Raising a lower bound a few operators at a time: one C–C σ bond and one lone pair of the molecule CC=C(C)Cl with its C3–C4 bond stretched to 3.85 Å, with one electron removed

The molecule C₄H₇Cl (SMILES CC=C(C)Cl, with its heavy atoms numbered from the left), with its C3–C4 bond stretched from 1.49 to 3.85 Å. We keep 4 electrons in 3 atom-centred combinations of RHF/6-31G orbitals, and freeze the other 44. They are 1 = sp(C3→C4), 2 = p(C4→C3), 3 = p(Cl).

Let a_p and b_p remove an up and a down electron from orbital p, and E_pq = a_p†a_q + b_p†b_q. Then H = Σ h_pq E_pq + ½ Σ (pq|rs) (E_pq E_rs − δ_qr E_ps) is defined by these rounded integrals, with h_pq = h_qp and (pq|rs) = (qp|rs) = (rs|pq). Any others are set to zero. That can drop small repulsion integrals. With that and the rounding, this H is only a model of the active space. Energies are in millihartree.
h11 = −1336, h22 = −836, h33 = −1388, h12 = −61, h13 = −54, h23 = 5
(11|11) = 645, (11|22) = 193, (11|33) = 252, (22|22) = 518, (22|33) = 139, (33|33) = 530
(12|12) = 3, (23|23) = 2
(11|12) = −6, (11|13) = −2, (11|23) = 2, (22|12) = −9, (22|23) = 4, (33|12) = −5, (33|13) = 2

Here we take one electron away, and keep the same orbitals and geometry.

E₀ is the lowest energy of this finite-basis H for N↑ = 2 up and N↓ = 1 down electrons. Write u_p = a_p†a_p and d_p = b_p†b_p for the occupations. ⟨H⟩ is linear in the moments, the expectation values of normal-ordered products, which make up the reduced density matrices (RDMs). As H is real, we can take the state to be real, so that a product and its adjoint have the same moment. Minimizing ⟨H⟩ over all values of the moments that meet a chosen set of necessary conditions is a semidefinite program, and gives a lower bound (the variational 2-RDM method, or bootstrap).

The N-representability conditions that we impose are:
- Sum rules: ⟨(N↑ − 2)X⟩ = ⟨(N↓ − 1)X⟩ = 0, where X is 1, a_p†a_q or b_p†b_q.
- Box bounds: a product of occupations has a moment between 0 and 1, and any other moment is within ±0.5.
- ⟨A†A⟩ ≥ 0 for each single operator A that is a product of one or two creators or annihilators.
- The square O†O has ⟨O†O⟩ ≥ 0 for every real combination O of the operators in a chosen basis, so that their moment matrix ⟨A†B⟩ is positive semidefinite. It has a block for each way of changing N↑ and N↓: a†a (with b†b and 1), a†b, b†a, aa, ba, bb, a†a†, a†b†, b†b†, a, b, a† and b†. Complete blocks give the P (pair), Q (hole pair) and G (particle–hole) conditions.

This H is small enough to diagonalize, so we do that first. To make a trial state, we take the main kets of the exact lowest state, and optimize and round their amplitudes. This trial state, which we don't normalize, gives an upper bound. In its kets, pq creates the singlet pair a_p†b_q† + a_q†b_p†, pp creates a_p†b_p†, and a lone p creates a_p†.
ψ = 200|33 1⟩ − 88|11 3⟩ − 74|12 3⟩ + 62|33 2⟩ − 37|23 1⟩ + 11|11 2⟩ − 9|22 3⟩
Its energy is U ≈ −3124.038. The orbitals hold 1.07, 0.21 and 1.73 electrons, each rounded separately. By the gap we mean U minus the lower bound, and by a gain or loss a rise or fall of the lower bound. We also solve with complete blocks beforehand, and use that bound and E₀ to judge our progress and decide when to stop.

We start with an empty basis. The bound is then −3378.0.

At each step we look for single operators or small groups that would rule out the current minimizer, and shortlist them, mainly by cheap estimates that use ψ. We try each candidate by solving again, and keep the one that raises the bound most per operator. Those that we show or work through are picked afterwards: the winner, and a sample that favours large gains and violations. Choices are made before rounding, and ties or very near ties are broken arbitrarily. Gains, losses and computed bounds follow from the rounded gaps, so a very small gain or loss shows as zero. Moments, matrix entries, weights and other diagnostics are each rounded from unrounded values, so they can disagree in the last digits, or show as zero when small. Numbers are computed in floating point unless they are called proved. Proved bounds are rounded outwards, and the windows between them come from the printed numbers. By the minimizer we mean the optimal moments, taken near their analytic centre if they aren't unique.

The dual solution is a certificate: it writes ⟨H⟩ as the bound plus nonnegative terms, such as weighted squares. A term's slack is its value in ψ, so the slacks add up to the gap and show where the bound, or ψ, falls short. In a tight certificate, an operator's square can therefore have a large weight only if the operator nearly annihilates ψ. A certificate's split into squares isn't unique, so squares that we quote in different places can come from different splits.

Step 1. The gap is 254.0. We try 22 candidates, and show 10.
Terms with most slack, taking at most one from each block: 142(0.5 − ⟨b1†b2⟩) has 62; 53(0.5 − ⟨a1†a3⟩) has 24.
(a) The minimizer has ⟨b1†b2⟩ = 0.5 (0.07 in ψ; coefficient −122 in ⟨H⟩, counting every term with this moment), ⟨d1⟩ = 0, ⟨d2⟩ = 0 and ⟨d1d2⟩ = 0. For O = d1 − b1†b2,
⟨O†O⟩ = ⟨d1⟩ + [⟨d2⟩ − ⟨d1d2⟩] − 2⟨b1†b2⟩ = 0.00 + 0.00 − 1.00 = −1.00, against 0.12 in ψ.
Adding d1 and b1†b2 would constrain ⟨b1†b2⟩, whose box-bound term has slack 62. They gain 72.0.
(b) The minimizer has ⟨d1d3⟩ = 0, ⟨d2d3⟩ = 0 and ⟨d3b1†b2⟩ = 0. For O = b3†b1 − b3†b2,
⟨O†O⟩ = [⟨d1⟩ − ⟨d1d3⟩] + [⟨d2⟩ − ⟨d2d3⟩] − 2[⟨b1†b2⟩ − ⟨d3b1†b2⟩] = 0.00 + 0.00 − 1.00 = −1.00, against 0.12 in ψ.
Adding b3†b1 and b3†b2 would constrain ⟨b1†b2⟩, whose box-bound term has slack 62. They gain 72.0.
Gains from other candidates: b3†a1, b3†a2 and b3†a3 → 10.0; a2a1 and a3a2 → 54.0; a1†b3† and a2†b3† → 2.0; a1†b3† and a3†b3† → 4.0; b1†b2†, b1†b3† and b2†b3† → 104.2; b1†b3† and b2†b3† → 72.0; b1 and b2 → 72.0; a1† and a3† → 54.0.
We keep d1 and b1†b2. The operator d1 − 3.3 b1†b2 takes an electron from the combination of orbitals φ1 − 3.3φ2 (where φ_p is orbital p), which holds only 0.005 down electrons. So its square averages to only 0.054 in ψ, against 0.22 for d1 alone. The new certificate has d1 in the square of b1†b2 − 0.92 d1, with weight 79.

In tables, O combines the new operators, and perhaps some already in the basis, so that its square has a negative average at the minimizer.

Step 2. The gap is 182.0. We try 22 candidates, and show 9.
The off-diagonal moments that lower the minimizer's energy most, relative to ψ, are ⟨a1†a3⟩ = 0.5 (0.05 in ψ; coefficient −108 in ⟨H⟩), ⟨a1†a2⟩ = 0.5 (0.32 in ψ; coefficient −122 in ⟨H⟩) and ⟨b1†b3⟩ = 0.5 (0.38 in ψ; coefficient −108 in ⟨H⟩).
The minimizer has ⟨d1a1†a2⟩ = 0.5 (0.11 in ψ; coefficient −12 in ⟨H⟩), ⟨u2⟩ = 0, ⟨d1⟩ = 0 and ⟨u1u2⟩ = 0. For O = a1†a2 − d1,
⟨O†O⟩ = [⟨u2⟩ − ⟨u1u2⟩] + ⟨d1⟩ − 2⟨d1a1†a2⟩ = 0.00 + 0.00 − 1.00 = −1.00, against 0.16 in ψ.
Adding a1†a2 would constrain ⟨a1†b2†b1a2⟩ and ⟨d1a1†a2⟩, whose box-bound terms have slack 3 + 0 = 3. It gains 4.0.
Other candidates:
add | O | ⟨O†O⟩ | in ψ | gain
a1†a3 | a1†a3 − d1 | −1.0 | 0.35 | 4.0
a2†a3 | d1 + 0.4 a2†a3 | −0.24 | 0.34 | 2.0
b1†b3 | d1 − 0.4 b1†b3 | −0.24 | 0.042 | 32.2
b3†a1, b3†a2, b3†a3 | b3†a1 − b3†a2 − b3†a3 | −6.0 | 0.21 | 10.0
a2a1, a3a2 | a2a1 + a3a2 | −1.0 | 0.08 | 54.0
a1, a2, a3 | a2 − 0.5 a1 + 0.5 a3 | −0.75 | 0.15 | 34.7
a1†, a2† | a1† + 0.4 a2† | −0.24 | 0.031 | 20.1
a1†, a3† | a1† + a3† | −1.0 | 0.08 | 54.0
We keep b1†b3, which moves an electron from p(Cl) to sp(C3→C4). The operator b1†b3 − 1.9 d1 takes an electron from the antibonding combination of p(Cl) and sp(C3→C4), φ3 − 1.9φ1, which holds only 0.03 down electrons. So its square averages to only 0.13 in ψ, against 0.75 for b1†b3 alone. The new certificate has b1†b3 in the square of d1 − 0.5 b1†b3 − 0.18 b1†b2, with weight 100, and its cross terms with b1†b3 supply −100 of the coefficient −108 of ⟨b1†b3⟩ in ⟨H⟩.

Step 3. The gap is 149.8. We try 22 candidates, and show 12.
Terms with most slack: 53(0.5 − ⟨a1†a3⟩) has 24; 53(0.5 − ⟨u2a1†a3⟩) has 24.
(a) The minimizer has ⟨d3a1†a3⟩ = −0.5 (0.04 in ψ; coefficient 4 in ⟨H⟩), ⟨a1†a3⟩ = 0.5 (0.05 in ψ; coefficient −108 in ⟨H⟩), ⟨u1⟩ = 0.78, ⟨u3⟩ = 1, ⟨d3⟩ = 0.74, ⟨u1d3⟩ = 0.74 and ⟨u3d3⟩ = 0.74. For O = a3†b3† + 0.9 a1†b3†,
⟨O†O⟩ = [1 − ⟨u3⟩ − ⟨d3⟩ + ⟨u3d3⟩] + 0.81[1 − ⟨u1⟩ − ⟨d3⟩ + ⟨u1d3⟩] + 1.8[⟨d3a1†a3⟩ − ⟨a1†a3⟩] = 0.00 + 0.18 − 1.80 = −1.62, against 0.05 in ψ.
Adding a1†b3† and a3†b3† would constrain ⟨a1†a3⟩ and ⟨d3a1†a3⟩, whose box-bound terms have slack 24 + 1 = 25. They gain 4.0.
(b) The minimizer has ⟨u2a1†a3⟩ = 0.5 (0.05 in ψ; coefficient 0 in ⟨H⟩), ⟨u1u2⟩ = 0 and ⟨u2u3⟩ = 0.22. For O = a2a1 + 0.8 a3a2,
⟨O†O⟩ = ⟨u1u2⟩ + 0.64⟨u2u3⟩ − 1.6⟨u2a1†a3⟩ = 0.00 + 0.14 − 0.80 = −0.66, against 0.042 in ψ.
Adding a2a1 and a3a2 would constrain ⟨u2a1†a3⟩, whose box-bound term has slack 24. They gain 46.2.
Gains from other candidates: u1 → 3.8; a1†a2 → 3.8; a2†a1 → 3.7; a2†a3 → 0.8; u3 → 3.4; b3†a1, b3†a2 and b3†a3 → 8.9; a1†b3† and a2†b3† → 1.8; a2†b3†, a3†b2† and a3†b3† → 8.0; a1, a2 and a3 → 21.0; a1† and a3† → 46.2.
We keep a2a1 and a3a2.

Step 4. The gap is 103.6. We try 22 candidates, and show 9.
(a) The minimizer has ⟨a1†b2†b1a2⟩ = −0.5 (0.05 in ψ; coefficient 6 in ⟨H⟩), ⟨u2⟩ = 0.41, ⟨d2⟩ = 0.06, ⟨u1u2⟩ = 0.09 and ⟨d1d2⟩ = 0. For O = b1†b2 + 0.8 a1†a2,
⟨O†O⟩ = [⟨d2⟩ − ⟨d1d2⟩] + 0.64[⟨u2⟩ − ⟨u1u2⟩] + 1.6⟨a1†b2†b1a2⟩ = 0.06 + 0.20 − 0.80 = −0.54, against 0.20 in ψ.
Adding a1†a2 would constrain ⟨a1†b2†b1a2⟩ and ⟨d1a1†a2⟩, whose box-bound terms have slack 3 + 0 = 3. It gains 3.8.
(b) The minimizer has ⟨d2a1†a2⟩ = 0.5 (0.01 in ψ; coefficient −18 in ⟨H⟩), ⟨u1d2⟩ = 0.06 and ⟨u2d2⟩ = 0. For O = a1†b2 + 0.9 a2†b2,
⟨O†O⟩ = [⟨d2⟩ − ⟨u1d2⟩] + 0.81[⟨d2⟩ − ⟨u2d2⟩] − 1.8⟨d2a1†a2⟩ = 0.00 + 0.05 − 0.90 = −0.85, against 0.010 in ψ.
Adding a1†b2 and a2†b2 would constrain ⟨d2a1†a2⟩, whose box-bound term has slack 3. They gain 4.0.
(c) The minimizer has ⟨u1a2†a3⟩ = −0.5 (−0.14 in ψ; coefficient 4 in ⟨H⟩) and ⟨u1u3⟩ = 0.59. For O = a2a1 + 0.6 a3a1,
⟨O†O⟩ = ⟨u1u2⟩ + 0.36⟨u1u3⟩ + 1.2⟨u1a2†a3⟩ = 0.09 + 0.21 − 0.60 = −0.30, against 0.15 in ψ.
Adding a3a1 would constrain ⟨u3a1†a2⟩ and ⟨u1a2†a3⟩, whose box-bound terms have slack 13 + 3 = 16. It gains 12.7.
Gains from other candidates: b3†a1, b3†a2 and b3†a3 → 7.2; b2a1 and b2a2 → 4.0; b2a2 and b2a3 → 4.0; a1†b3† and a2†b3† → 1.7; a2†b3†, a3†b2† and a3†b3† → 7.7; a2†b3† and a3†b3† → 4.0.
We keep a3a1, which takes a pair from sp(C3→C4) and p(Cl). The operator a3a1 − 2.5 a3a2 takes an electron from the antibonding combination of sp(C3→C4) and p(C4→C3), φ1 − 2.5φ2, which holds only 0.05 up electrons. So its square averages to only 0.19 in ψ, against 0.82 for a3a1 alone. The new certificate has a3a1 in the square of a3a2 − 0.87 a3a1 − 0.13 a2a1, with weight 83.

Step 5. The gap is 90.9. We try 22 candidates, and show 4.
Slack in each block or other part of the certificate, leaving out any that rounds to zero: box bounds 39, single operators 26, a†a 8, aa 18.
Terms with most slack: the square of a3a2 − 0.8 a3a1 + 0.07 a2a1 with weight 95 has 17; the square of a1†b3 with weight 126 has 8; the square of d1 − 0.72 b1†b3 − 0.31 b1†b2 with weight 73 has 7.
Off the diagonal, the energy is lowered most by ⟨a1†a2⟩ = 0.46 (0.32 in ψ; coefficient −122 in ⟨H⟩), ⟨b1†b2⟩ = 0.17 (0.07 in ψ; coefficient −122 in ⟨H⟩), ⟨a1†a3⟩ = 0.15 (0.05 in ψ; coefficient −108 in ⟨H⟩) and ⟨d2a1†a2⟩ = 0.5 (0.01 in ψ; coefficient −18 in ⟨H⟩).
Gains from some candidates: u1 → 4.4; a2†a1 → 3.6; a1†b2 and a2†b2 → 3.9; a1†b3† and a2†b3† → 1.6.
A larger group can help where its members can't. So when progress is slow, we may also add many of a block's operators at once, and repeatedly drop those that the certificate needs least. Of the groups along the way that are small enough for one step (never over 14) and keep over 15% of the gain that the pruning starts with, we take the one that gains most per operator. Blocks that are hardly violated or lack fewer than four operators are left out. A dash means that the operators added gain too little to be worth pruning, or that pruning left no such group.
block | lowest eigenvalue if complete | missing operators | gain from all | group left by pruning | its gain | per operator
a†a | −2.1 | 16 | 89.3 | 1, u1, a1†a2, a2†a1 | 48.0 | 12.0
a†b | −1.5 | 9 | 90.8 | a1†b1, a1†b2, a1†b3, a2†b1, a2†b2, a2†b3, a3†b1, a3†b2, a3†b3 | 90.8 | 10.1
b†a | −1.5 | 9 | 37.5 | b1†a1, b1†a2, b1†a3, b2†a1, b2†a2, b2†a3, b3†a1, b3†a2, b3†a3 | 37.5 | 4.2
ba | −1.7 | 9 | 64.4 | b1a1, b2a1, b3a1, b1a2, b2a2, b3a2, b1a3, b2a3, b3a3 | 64.4 | 7.2
a†b† | −1.3 | 9 | 67.0 | a1†b1†, a1†b2†, a1†b3†, a2†b1†, a2†b2†, a2†b3†, a3†b1†, a3†b2†, a3†b3† | 67.0 | 7.4
We keep the constant, u1, a1†a2 and a2†a1.

Step 6. The gap is 42.9. We try 22 candidates.
Terms with most slack: the square of u1 + 0.38 b1†b3 + 0.32 a2†a1 − 1 + … with weight 125 has 12; 8.0(0.5 − ⟨d2a1†a2⟩) has 4.0.
Off the diagonal, the energy is lowered most by ⟨b1†b2⟩ = 0.16 (0.07 in ψ; coefficient −122 in ⟨H⟩), ⟨d2a1†a2⟩ = 0.5 (0.01 in ψ; coefficient −18 in ⟨H⟩) and ⟨b1†b3⟩ = 0.46 (0.38 in ψ; coefficient −108 in ⟨H⟩).
As a check, we then solve for each operator not yet in block a†a, with these gains: a1†a3 → 2.5; u2 → 3.9; a2†a3 → 0.7; a3†a1 → 1.6; a3†a2 → 0.5; u3 → 3.9; b2†b1 → 1.7; d2 → 3.3; b2†b3 → 0.1; b3†b1 → 9.3; b3†b2 → 0.7; d3 → 3.3.
The best of these is also the best of our candidates. We keep b3†b1, which moves an electron from sp(C3→C4) to p(Cl).

Step 7. The gap is 33.6. We try 22 candidates, and show 8.
Slack by part: box bounds 25.8, single operators 1.1, a†a 4.9, aa 1.8.
The minimizer has ⟨d1a1†a3⟩ = 0.5 (0.01 in ψ; coefficient −4 in ⟨H⟩), ⟨u1⟩ = 0.74, ⟨d1⟩ = 0.38 and ⟨u1u3⟩ = 0.66. For O = a3†a1 − 0.7 d1,
⟨O†O⟩ = [⟨u1⟩ − ⟨u1u3⟩] + 0.49⟨d1⟩ − 1.4⟨d1a1†a3⟩ = 0.08 + 0.19 − 0.70 = −0.43, against 0.11 in ψ.
Adding a3†a1 would constrain ⟨d1a1†a3⟩, whose box-bound term has slack 1.9. It gains 1.7.
Other candidates:
add | O | ⟨O†O⟩ | in ψ | gain
u2 | b1†b2 − 0.8 u2 | −0.49 | 0.12 | 5.4
a2†a3 | b1†b2 − 0.9 d1 − 0.3 a2†a3 + 0.3 b1†b3 | −0.039 | 0.11 | 1.0
d2 | d2 − 0.8 a1†a2 | −0.54 | 0.12 | 3.5
a2†b2, a3†b2 | a3†b2 − 0.9 a2†b2 | −0.83 | 0.018 | 2.8
b2a1, b2a2 | b2a2 − 0.9 b2a1 | −0.83 | 0.010 | 4.0
b1a2, b2a2 | b2a2 − 0.8 b1a2 | −0.66 | 0.043 | 4.0
a2†b3†, a3†b3† | a3†b3† − 0.8 a2†b3† | −1.0 | 0.07 | 2.8
We keep u2, which counts the up electrons in p(C4→C3). The new certificate has u2 in the square of d1 + 0.72 a1†a2 + 0.66 u2 − 0.16 b1†b2 − 1.15 + …, with weight 38, and its cross terms with u2 supply −8.0 of the coefficient −18 of ⟨u2b1†b2⟩ in ⟨H⟩.

Step 8. The gap is 28.21. We try 22 candidates, and show 8.
(a) The minimizer has ⟨u2b2†b3⟩ = −0.5 (0.01 in ψ; coefficient 8 in ⟨H⟩), ⟨u2⟩ = 0.34, ⟨d2⟩ = 0.10 and ⟨d2d3⟩ = 0. For O = b3†b2 + 0.8 u2,
⟨O†O⟩ = [⟨d2⟩ − ⟨d2d3⟩] + 0.64⟨u2⟩ + 1.6⟨u2b2†b3⟩ = 0.10 + 0.22 − 0.80 = −0.48, against 0.16 in ψ.
Adding b3†b2 would constrain ⟨u2b2†b3⟩, whose box-bound term has slack 2.0. It gains 3.54.
(b) The minimizer has ⟨d1a2†a3⟩ = −0.190 (−0.02 in ψ; coefficient 4 in ⟨H⟩), ⟨u2u3⟩ = 0.27 (0.16 in ψ), ⟨d1⟩ = 0.39, ⟨d3⟩ = 0.51, ⟨d1d3⟩ = 0, ⟨b1†b3⟩ = 0.37 and ⟨a2†b1†b3a3⟩ = 0. For O = a3†a2 + 0.8 d1 − 0.5 b1†b3,
⟨O†O⟩ = [⟨u2⟩ − ⟨u2u3⟩] + 0.64⟨d1⟩ + 0.25[⟨d3⟩ − ⟨d1d3⟩] + 1.6⟨d1a2†a3⟩ − ⟨a2†b1†b3a3⟩ − 0.8⟨b1†b3⟩ = 0.070 + 0.250 + 0.128 − 0.304 + 0.000 − 0.296 = −0.152, against 0.065 in ψ.
Adding a3†a2 gains 0.42.
Gains from other candidates: a3†a2, d2 and d3 → 7.39; b2†b1 → 3.00; d2 → 3.40; d3 → 3.40; a1†b2 and a2†b2 → 4.00; b2a1 and b2a2 → 4.00.
We keep b3†b2, which moves an electron from p(C4→C3) to p(Cl). The operator b3†b2 − 0.3 b3†b1 takes an electron from the combination of orbitals φ2 − 0.3φ1, which holds only 0.005 down electrons. So its square averages to only 0.0050 in ψ, against 0.024 for b3†b2 alone. The new certificate has b3†b2 in the square of b3†b2 − 0.55 b3†b1 + 0.5 b1†b2 + 0.15 u2 + …, with weight 26, and its cross terms with b3†b2 supply all of the coefficient 8 of ⟨u2b2†b3⟩ in ⟨H⟩.

Step 9. The gap is 24.67. We try 22 candidates, and show 10.
Terms with most slack: 8.0(0.5 − ⟨d2a1†a2⟩) has 4.0; the square of a1†a2 + 0.82 b1†b2 + 0.66 u2 − 0.87 + … with weight 25 has 3.4; 4.0(0.5 − ⟨d3a2†a3⟩) has 2.5.
(a) The minimizer has ⟨d3a2†a3⟩ = 0.5 (−0.12 in ψ; coefficient 0 in ⟨H⟩) and ⟨a2†b3†b2a3⟩ = −0.5 (−0.02 in ψ; coefficient 4 in ⟨H⟩). For A = a3†a2, B = b3†b2, C = d3 and D = a2†a3,
⟨A†A⟩ = ⟨u2⟩ − ⟨u2u3⟩ = 0.07
⟨A†B⟩ = ⟨a2†b3†b2a3⟩ = −0.5, ⟨B†B⟩ = ⟨d2⟩ − ⟨d2d3⟩ = 0.11
⟨A†C⟩ = ⟨d3a2†a3⟩ = 0.5, ⟨B†C⟩ = ⟨b2†b3⟩ = 0.18, ⟨C†C⟩ = ⟨d3⟩ = 0.49
⟨A†D⟩ = 0, ⟨B†D⟩ = ⟨a2†b2†b3a3⟩ = −0.5, ⟨C†D⟩ = ⟨d3a2†a3⟩ = 0.5, ⟨D†D⟩ = ⟨u3⟩ − ⟨u2u3⟩ = 0.65
So O = A + B − 0.7C + 0.6D has ⟨O†O⟩ = −2.3, against 0.76 in ψ.
Adding a2†a3, a3†a2 and d3 would constrain ⟨d3a2†a3⟩, ⟨a2†b2†b3a3⟩ and ⟨a2†b3†b2a3⟩, whose box-bound terms have slack 2.5 + 2.0 + 1.9 = 6.4. They gain 15.71, and separately they gain 2.47, 2.33 and 3.56.
(b) The minimizer has ⟨a2†b3†b2a3⟩ = −0.5 (−0.02 in ψ; coefficient 4 in ⟨H⟩), ⟨d3a2†a3⟩ = 0.5 (−0.12 in ψ; coefficient 0 in ⟨H⟩), ⟨u2⟩ = 0.35, ⟨d2⟩ = 0.11, ⟨d3⟩ = 0.49, ⟨u2u3⟩ = 0.28, ⟨d2d3⟩ = 0 and ⟨b2†b3⟩ = 0.18. For O = a3†a2 + 0.8 b3†b2 − 0.6 d3,
⟨O†O⟩ = [⟨u2⟩ − ⟨u2u3⟩] + 0.64[⟨d2⟩ − ⟨d2d3⟩] + 0.36⟨d3⟩ + 1.6⟨a2†b3†b2a3⟩ − 1.2⟨d3a2†a3⟩ − 0.96⟨b2†b3⟩ = 0.07 + 0.07 + 0.18 − 0.80 − 0.60 − 0.17 = −1.25, against 0.30 in ψ.
Adding a3†a2 and d3 would constrain ⟨d3a2†a3⟩ and ⟨a2†b3†b2a3⟩, whose box-bound terms have slack 2.5 + 1.9 = 4.4. They gain 9.54, and separately they gain 2.33 and 3.56.
Gains from other candidates: a3†a2 → 2.33; a3†a2, d2 and d3 → 9.54; b2†b1 → 3.13; d2 → 3.56; d3 → 3.56; a1†b2 and a2†b2 → 4.00; b3†a1, b3†a2 and b3†a3 → 8.09; a2†b3† and a3†b3† → 2.74.
We keep a2†a3, a3†a2 and d3. The new certificate has a2†a3 in the square of u1 + 0.46 u2 + 0.09 a2†a3 − 0.99 + …, with weight 538.

Step 10. The gap is 8.96. We try 22 candidates, and show 10.
(a) The minimizer has ⟨d1a1†a3⟩ = 0.5 (0.01 in ψ; coefficient −4 in ⟨H⟩), ⟨d3a1†a3⟩ = −0.5 (0.04 in ψ; coefficient 4 in ⟨H⟩), ⟨u3⟩ = 0.97, ⟨d1⟩ = 0.34, ⟨d3⟩ = 0.57, ⟨u1u3⟩ = 0.73 and ⟨d1d3⟩ = 0. For O = a1†a3 − 0.7 d1 + 0.5 d3,
⟨O†O⟩ = [⟨u3⟩ − ⟨u1u3⟩] + 0.49⟨d1⟩ + 0.25⟨d3⟩ − 1.4⟨d1a1†a3⟩ + ⟨d3a1†a3⟩ − 0.7⟨d1d3⟩ = 0.24 + 0.17 + 0.14 − 0.70 − 0.50 + 0.00 = −0.65, against 0.47 in ψ.
Adding a1†a3 would constrain ⟨d3a1†a3⟩ and ⟨d1a1†a3⟩, whose box-bound terms have slack 2.2 + 1.9 = 4.1. It gains 4.08.
(b) The minimizer has ⟨u1⟩ = 0.76. For O = a3†a1 − 0.7 d1,
⟨O†O⟩ = [⟨u1⟩ − ⟨u1u3⟩] + 0.49⟨d1⟩ − 1.4⟨d1a1†a3⟩ = 0.03 + 0.17 − 0.70 = −0.50, against 0.11 in ψ.
Adding a3†a1 would constrain ⟨d3a1†a3⟩ and ⟨d1a1†a3⟩, whose box-bound terms have slack 2.2 + 1.9 = 4.1. It gains 3.89.
(c) The minimizer has ⟨u1d1⟩ = 0.15 and ⟨u3d1⟩ = 0.34. For O = b1a1 − 0.8 b1a3,
⟨O†O⟩ = ⟨u1d1⟩ + 0.64⟨u3d1⟩ − 1.6⟨d1a1†a3⟩ = 0.15 + 0.22 − 0.80 = −0.43, against 0.25 in ψ.
Adding b1a1 and b1a3 would constrain ⟨d1a1†a3⟩, whose box-bound term has slack 1.9. They gain 1.08.
Gains from other candidates: b2†b1 → 3.01; b2†b3 → 1.75; a1†b1 and a3†b1 → 2.22; a1†b2 and a2†b2 → 1.07; b1a1 and b2a2 → 1.28; a1†b1† and a2†b1† → 0.95; a1†b3† and a3†b3† → 2.26.
We keep a1†a3, which moves an electron from p(Cl) to sp(C3→C4).

If a square averages to −v at the minimizer, forcing it up to zero should raise the bound by about kv²/2, where k is its stiffness. A new operator often gains more than that, since it allows other squares too. One extra solve gives the stiffness of every square: 1/k = gᵀ(∇²Φ)⁻¹g, where g is the gradient of that average with respect to the independent moments, and Φ = −μ Σ log det is the interior-point solver's barrier, summed over the blocks and scalar inequalities, at the central path's point with μ = gap/200. These estimates can be a poor guide, so we leave them out at steps where box bounds account for much of the gap.

Step 11. The gap is 4.88. We try 22 candidates, and show 8.
Terms with most slack: the square of u1 + 0.9 b3†b2 + 0.8 u2 − 1.21 + … with weight 40 has 2.2.
add | lowest eigenvector of the enlarged matrix | eigenvalue −v | eigenvector's square in ψ | k | kv²/2 | gain
a3†a1 | 0.7 a3†a1 + 0.5 b3†b1 + 0.3 a1†a3 − 0.2 a2†a1 + … | −0.071 | 0.024 | 5.4 | 0.01 | 0.11
b2†b1 | 0.5 u2 − 0.4 d1 − 0.3 b2†b1 + 0.4 + … | −0.037 | 0.031 | 4.6 | <0.01 | 2.84
a1†b1, a1†b2 | 0.9 a1†b2 − 0.4 a1†b1 | −0.047 | 0.0082 | 1400 | 1.5 | 3.57
a1†b2, a1†b3 | 0.8 a1†b2 − 0.5 a1†b3 | −0.038 | 0.011 | 1400 | 1.0 | 2.93
b2a1, b2a2, b2a3 | 0.8 b2a2 − 0.5 b2a1 + 0.3 b2a3 | −0.059 | 0.0046 | 930 | 1.6 | 1.07
b1a2, b2a2 | 0.9 b2a2 − 0.4 b1a2 | −0.048 | 0.0087 | 1000 | 1.2 | 2.91
a1†b1†, a1†b3†, a3†b3† | 0.7 a3†b3† + 0.6 a1†b1† + 0.4 a1†b3† | −0.079 | 0.0046 | 31 | 0.10 | 0.17
a1†b1†, a2†b1† | 0.9 a1†b1† + 0.3 a2†b1† | −0.017 | 0.0007 | 5700 | 0.82 | 0.83
We keep b2†b1, which moves an electron from sp(C3→C4) to p(C4→C3).

Step 12. The gap is 2.042. We try 22 candidates, and show 9.
Slack by part: box bounds 0.15, single operators 0.47, a†a 1.42.
Terms with most slack: the square of u1 + 0.95 d1 + 0.41 u2 − 1.36 + … with weight 259 has 0.6; 112⟨u2d2⟩ has 0.15.
(a) The minimizer has ⟨u3d3⟩ = 0.665 (0.73 in ψ), ⟨d3a1†a3⟩ = −0.002 (0.04 in ψ; coefficient 4 in ⟨H⟩), ⟨u1⟩ = 0.82, ⟨u3⟩ = 0.967, ⟨d3⟩ = 0.698, ⟨u1d3⟩ = 0.63 and ⟨a1†a3⟩ = 0.062. For O = a3†b3† + 0.5 a1†b3†,
⟨O†O⟩ = [1 − ⟨u3⟩ − ⟨d3⟩ + ⟨u3d3⟩] + 0.25[1 − ⟨u1⟩ − ⟨d3⟩ + ⟨u1d3⟩] + [⟨d3a1†a3⟩ − ⟨a1†a3⟩] = 0.000 + 0.028 − 0.064 = −0.036, against 0.012 in ψ.
Adding a1†b3† and a3†b3† would give the enlarged matrix the lowest eigenvalue −0.029, whose eigenvector's square has stiffness 1700, which suggests a gain of 0.71. They gain 0.284.
(b) The minimizer has ⟨a1†b1†b2a3⟩ = 0.08 (0.00 in ψ; coefficient 0 in ⟨H⟩). For A = b1†b2, B = a3†a1 and C = b1†b3,
⟨A†A⟩ = ⟨d2⟩ − ⟨d1d2⟩ = 0.04
⟨A†B⟩ = ⟨a1†b1†b2a3⟩ = 0.077, ⟨B†B⟩ = ⟨u1⟩ − ⟨u1u3⟩ = 0.03
⟨A†C⟩ = ⟨b2†b3⟩ − ⟨d1b2†b3⟩ = 0.17, ⟨B†C⟩ = ⟨a1†b1†b3a3⟩ = −0.01, ⟨C†C⟩ = ⟨d3⟩ − ⟨d1d3⟩ = 0.70
So O = A − 0.8B − 0.2C has ⟨O†O⟩ = −0.11, against 0.018 in ψ.
Adding a3†a1 would give eigenvalue −0.080 and stiffness 5.5, so we expect 0.018. It gains 0.203.
(c) The minimizer has ⟨d2a2†a3⟩ = −0.0127 (0.000 in ψ; coefficient 8 in ⟨H⟩), ⟨u2d2⟩ = 0 and ⟨u3d2⟩ = 0.044. For O = b2a2 + 0.3 b2a3,
⟨O†O⟩ = ⟨u2d2⟩ + 0.09⟨u3d2⟩ + 0.6⟨d2a2†a3⟩ = 0.0000 + 0.0040 − 0.0076 = −0.0036, against 0.0035 in ψ.
Adding b2a2 and b2a3 would give eigenvalue −0.0034 and stiffness 23000, so we expect 0.13. They gain 0.283.
Gains from other candidates: b2†b3 → 0.303; a1†b1 and a1†b2 → 1.188; a1†b2 and a3†b2 → 0.210; b1a1, b3a1 and b2a3 → 0.000; b3a1 and b2a2 → 0.790; b1a2 and b2a2 → 0.823.
We keep a1†b1 and a1†b2. To see why a1†b2 and a1†b1 go together, note that a1†b2|22 3⟩ = a1†b1|12 3⟩. These kets have amplitudes −9 and −74 in ψ, so they cancel in a1†b2 − 0.12 a1†b1. Its square averages to less than 0.000001 in ψ, against 0.0013 for a1†b2 alone. The new certificate has a1†b1 in the square of a1†b2 − 0.12 a1†b1, with weight 513, and its cross terms with a1†b1 supply all of the coefficient −122 of ⟨b1†b2⟩ in ⟨H⟩.

With 20 operators added, the bound is −3124.892 and the gap is 0.854. We stop here to keep the program small.

To judge what completing one block would gain, we can add up kv²/2 over the negative eigenvectors that it would have at the last minimizer:
block | lowest eigenvalue | Σ kv²/2 | gain
a†a | −0.078 | 0.011 | 0.287
a†b | −0.080 | 0.36 | 0.802
b†a | −0.0066 | 0.001 | 0.066
ba | −0.068 | 0.027 | 0.338
bb | 0 | 0 | 0.000
a†a† | 0 | 0 | 0.000
a†b† | −0.073 | 0.092 | 0.769
b†b† | 0.0021 | 0 | 0.000
Completing every block, which gives all of P, Q and G, would leave a gap of 0.052. Adding the T1 and T2 conditions as well, ⟨O†O + OO†⟩ ≥ 0 for every cubic O, would leave 0.052.

To see which of the first 11 choices still matter, we take each out of the final basis in turn:
operators | gain when added | loss if removed now
d1, b1†b2 | 72.0 | 23.92
b1†b3 | 32.2 | 13.82
a2a1, a3a2 | 46.2 | 0.000
a3a1 | 12.7 | 0.000
1, u1, a1†a2, a2†a1 | 48.0 | 53.5
b3†b1 | 9.3 | 12.51
u2 | 5.4 | 10.14
b3†b2 | 3.54 | 7.29
a2†a3, a3†a2, d3 | 15.71 | 16.18
a1†a3 | 4.08 | 4.01
b2†b1 | 2.84 | 0.454

For a proof in whole numbers, we take the conditions that we chose, and leave out operators or split blocks wherever that loses little. We then search for whole numbers near their sum-of-squares certificate for 10⟨H⟩, by lattice reduction and simulated annealing. Each Gram matrix Z below is given by its lower triangle. It is positive semidefinite, since in Gaussian elimination every pivot is positive, and so Σ Z_AB ⟨A†B⟩ ≥ 0.

u1: 4982
1: −4566 4416
d1: 2320 −2342 1446
u2: 1926 −1911 941 948
a1†a2: −1159 818 −269 −186 883
b1†b2: −534 579 −654 −53 61 833
a3†a2: −594 527 −179 −140 491 4 508
b3†b1: 659 −736 528 326 79 −316 55 271
b3†b2: 20 −14 −42 40 0 94 20 −34 215
b1†b3: −699 707 −412 −346 −45 91 −47 −165 0 174
a2†a1: 763 −641 299 238 −276 −56 −141 45 0 −79 142
d3: −512 372 −177 −160 129 59 −10 −59 −27 79 −89 134
a2†a3: 353 −335 159 159 −61 −6 −17 47 20 −55 48 −30 34
a1†a3: −92 71 −20 −28 55 0 72 0 0 0 −20 20 6 33
b2†b1: −77 0 33 13 86 −33 6 36 0 −6 −31 35 −4 0 25
Pivots: 4982, 231, 164, 60, 54, 51, 108, 6.1, 168, 0.19, 0.06, 0.06, 0.51, 0.02, 0.15

a1†b2: 5050
a1†b1: −601 72
Pivots: 5050, 0.48

Single squares, with |O|² = O†O: 6228|a3†b2|² + 1118|a3†b3†|²
Sum rules: (N↑ − 2)(−10133 − 143 u1 − 88 a1†a2 + 1134 a1†a3 − 784 u2 + 632 a2†a3 + 2696 u3 + 2520 d1 − 100 b1†b2 + 40 b1†b3 + 7618 d2 + 4182 d3) + (N↓ − 1)(−5450 − 638 u1 − 180 a1†a2 − 2472 u2 + 80 a2†a3 − 870 d1 − 356 b1†b2 + 188 b1†b3 − 2698 d2 + 378 b2†b3 − 2061 d3)
Subtract the averages of all these from 10⟨H⟩. For example, these coefficients of 10⟨H⟩ split as follows:
⟨a1†a2⟩: −1220 = −1488 (a†a) + 268 (sum rules)
⟨a1†a3⟩: −1080 = 54 (a†a) − 1134 (sum rules)
⟨a2†a3⟩: 100 = 812 (a†a) − 712 (sum rules)
⟨b1†b2⟩: −1220 = −218 (a†a) − 1202 (a†b) + 200 (sum rules)
⟨b1†b3⟩: −1080 = −1000 (a†a) − 80 (sum rules)
⟨b2†b3⟩: 100 = 100 (a†a)
⟨u3a1†a2⟩: −100 = −12 (a†a) − 88 (sum rules)
⟨d1a1†a2⟩: −120 = 60 (a†a) − 180 (sum rules)
⟨d3a1†a2⟩: −100 = 80 (a†a) − 180 (sum rules)
⟨u3b1†b3⟩: 40 = 40 (sum rules)
The remainder is −31250 + 34⟨u2d2⟩ + 6326⟨d1d2⟩ + 6250⟨d1d3⟩ + 6344⟨d2d3⟩, which by the box bounds is at least −31250.
So E₀ ≥ −31250/10. The computed bound was −3124.892, so this shorter proof gives up 0.108.

With the trial state, we have proved −3125.000 ≤ E₀ ≤ −3124.038, a window of 0.962. Our earlier diagonalization gave E₀ ≈ −3124.090, so the lower bound is off by 0.910 and the upper by 0.052.